Barta's bound for the XXZ model on a ring of 12 with one edge capped

For 13 spins 1/2, H = Σ (−SᵢˣSⱼˣ − SᵢʸSⱼʸ + SᵢᶻSⱼᶻ) over 14 bonds: 1–2, 1–12, 1–13, 2–3, 2–13, 3–4, 4–5, 5–6, 6–7, 7–8, 8–9, 9–10, 10–11, 11–12. Bound the lowest energy E with total Sᶻ = 1/2, and the step from E to the lowest energy with Sᶻ = 3/2.

Bounds are rounded outwards (lower ones down, upper ones up) unless marked “about”. Errors and the step's range come from the printed bounds.

Every exchange element is −1/2, though the graph has odd loops, so E ≥ min Hψ/ψ for any ψ > 0 on the 1716 configurations with 6 spins down. If a counts antiparallel bonds, ψ = 1 has Hψ/ψ = 3.5 − a. As a is at most 13 and averages 14×2×6×7/(13×12) = 98/13, −9.5 ≤ E ≤ −4.038.

Take ψ = tᵃ with t = 1.4. Exchanging an antiparallel bond's spins adds −½t^(the change in a) to the diagonal energy. The worst configuration at each a:
a | configurations | down spins of the worst | Hψ/ψ
13 | 2 | {1,3,5,7,9,11} | −3 − ½(2t⁻¹ + 10t⁻² + t⁻³) ≥ −6.448
12 | 11 | {1,2,4,6,8,10} | −2.5 − ½(t + 1 + 3t⁻¹ + 7t⁻²) ≥ −6.558
11 | 80 | {1,3,5,7,9,12} | −2 − ½(t² + t + 2 + t⁻¹ + 6t⁻²) ≥ −6.568
10 | 115 | {1,2,4,6,9,10} | −1.5 − ½(2t² + t + 1 + 3t⁻¹ + 3t⁻²) ≥ −6.497
9 | 360 | {1,3,5,8,9,12} | −1 − ½(3t² + t + 2 + t⁻¹ + 2t⁻²) ≥ −6.508
8 | 290 | {1,2,5,6,9,10} | −0.5 − ½(4t² + 2t + 2t⁻¹) ≥ −6.535
7 | 380 | {2,3,6,7,10,11} | −½(6t² + t) ≥ −6.580
6 | 270 | {3,4,7,8,11,12} | 0.5 − ½(2t³ + 4t²) ≥ −6.164
5 | 98 | {2,3,4,5,8,9} | 1 − ½(4t² + t) ≥ −3.620
4 | 97 | {3,4,5,6,11,12} | 1.5 − ½(2t³ + 2t²) ≥ −3.204
3 | 4 | {2…7} | 2 − ½(2t² + t) ≥ −0.660
2 | 9 | {3…8} | 2.5 − ½(t³ + t²) ≥ 0.148
So E ≥ −6.580. Raising t worsens the row a = 7, and lowering it a = 11. Numerically, those values of a hold 1.7% and 32% of the true state's weight.

For comparison, H is half the sum of the stars of 2 and 3 bonds around every site, with the minima −(2 + 2)/4 and −(3 + 2)/4, so E ≥ ½(−11×1 − 2×1.25) = −6.75.

The eigenvector certifies −5.91845 ≤ E ≤ −5.91844. Barta's and Rayleigh's bounds, each optimized, with parameters counted after symmetry and errors relative to that upper end:
  tᵃ (1 parameter): −6.569 (11%) and −5.720 (3.4%)
  a factor per bond and site (14 parameters): −6.444 (8.9%) and −5.743 (3.0%)
  + pairs at distance 2 (21 parameters, 0.2 s): −6.383 (7.8%) and −5.852 (1.1%)
  + all pairs (41 parameters, 0.4 s): −6.008 (1.5%) and −5.9165 (0.033%)
Rayleigh's best t is about 1.685, and at its unrounded value Barta's bound is about −10.0.

With 5 spins down, such functions give [−5.441, −5.3547]. So by them alone the step lies between −5.441 + 5.9165 = 0.4755 and −5.3547 + 6.008 = 0.6533. That sector's eigenvector certifies [−5.35803, −5.35802], and the two eigenvectors narrow the difference to [0.56041, 0.56043].